Thermal correlation of the spin-½ Heisenberg antiferromagnet on the prismatic pentagonal lattice with two types of bond at T = 20

The infinite prismatic pentagonal lattice has sites A, B and C in each cell (x,y). With a bare letter meaning cell 0, the bonds of type 1 are the translates of A–C(0,−1), B–C and C–C(1,0); those of type 2 are the translates of A–B and A–B(−1,0). Each site has Pauli matrices σ = (X, Y, Z), and H is the sum of σᵢ·σⱼ over bonds of type 1 and 2 σᵢ·σⱼ over bonds of type 2. Bound ⟨Z₁Z₂⟩, where spin 1 is on A and spin 2 is on B, in any equilibrium state at temperature T = 20 that has all of H's symmetries.

Bounds are rounded outwards (lower ones down, upper ones up), unless marked "about". Gaps come from the printed numbers.

In equilibrium no local operator a can lower the free energy, which gives the energy–entropy balance ⟨a†[H,a]⟩/T ≥ ⟨a†a⟩ ln(⟨a†a⟩/⟨aa†⟩). The right side is convex, and so at least its tangent (1 + t)⟨a†a⟩ − c⟨aa†⟩ whenever c ≥ eᵗ.

Number the nearby sites 3 = C(0,−1), 4 = B(−1,0), 5 = C, 6 = A(1,0). Then [H, Z₁] = −2iY₁X₃ + 2iX₁Y₃ − 4iY₁X₂ + 4iX₁Y₂ − 4iY₁X₄ + 4iX₁Y₄, and so on. Symmetry, with complex conjugation, reduces the averages needed below to m₁ = ⟨Z₁Z₂⟩, m₂ = ⟨Z₁Z₃⟩, m₃ = ⟨Z₂Z₃⟩ and m₄ = ⟨Z₂Z₄⟩. Each inequality is scaled to whole numbers.

For a lower bound:
a = X₂ − X₁ − iY₁Z₂ + iZ₁Y₂ has ⟨a†a⟩ = 4 − 12m₁, ⟨aa†⟩ = 4 + 4m₁ and ⟨a†[H,a]⟩ = 32 − 144m₁ − 24m₂ + 24m₃ + 48m₄, and with t = 1, c = 11/4 gives 23 + 139m₁ − 6m₂ + 6m₃ + 12m₄ ≥ 0.
The positive operator (1 − X₂X₄)(1 − Y₂Y₄) gives 1 − 3m₄ ≥ 0.
The positive operator (1 − X₂X₃)(1 + X₁X₃) gives 1 − m₁ + m₂ − m₃ ≥ 0.
Added with weights 1, 4, 6, these make 33 + 133m₁ ≥ 0. So m₁ ≥ −33/133, about −0.248.

For an upper bound:
a = X₁X₂ + Y₁Y₂ + Z₁Z₂ has ⟨a†a⟩ = 3 − 6m₁, ⟨aa†⟩ = 3 − 6m₁ and ⟨a†[H,a]⟩ = −48m₁ − 24m₂ + 24m₃ + 48m₄, and with t = 0, c = 1 gives −2m₁ − m₂ + m₃ + 2m₄ ≥ 0.
a = X₂ − X₁ + iY₁Z₂ − iZ₁Y₂ has ⟨a†a⟩ = 4 + 4m₁, ⟨aa†⟩ = 4 − 12m₁ and ⟨a†[H,a]⟩ = −32 − 80m₁ − 24m₂ − 8m₃ − 16m₄, and with t = 0, c = 1 gives −4 − 50m₁ − 3m₂ − m₃ − 2m₄ ≥ 0.
Added with weights 1, 1, these make −4 − 52m₁ − 4m₂ ≥ 0. As no m exceeds 1 in size, m₁ ≤ 0.

Imposing this for every a on k connected sites, at 12 equally spaced t up to ±0.55, with stationarity and positive density matrices on k + 1 sites, is a semidefinite program. Gaps are relative to the size of a 14-site cluster's uncertified −0.11.
k | shapes of k sites | unknown averages | m₁ ≥ | m₁ ≤ | gap | time
1 | 2 | 3 | −1.000 | 0.252 | 1138% | 0.1 s
2 | 3 | 8 | −0.199 | −0.076 | 112% | 0.3 s
3 | 5 | 64 | −0.133 | −0.089 | 40% | 3 s

At k = 3, the range is [−0.667, 0.334] without the balance inequalities, [−0.246, −0.089] with only the negative t, [−0.134, −0.073] with only the positive t, and [−0.136, −0.089] with four t up to ±0.45. Leaving out stationarity changes neither end by as much as 0.001. At other temperatures, with the t spaced to suit, it is [−0.027, −0.024] at T = 80, [−0.058, −0.048] at T = 40, [−0.335, −0.141] at T = 10 and [−0.608, −0.166] at T = 5.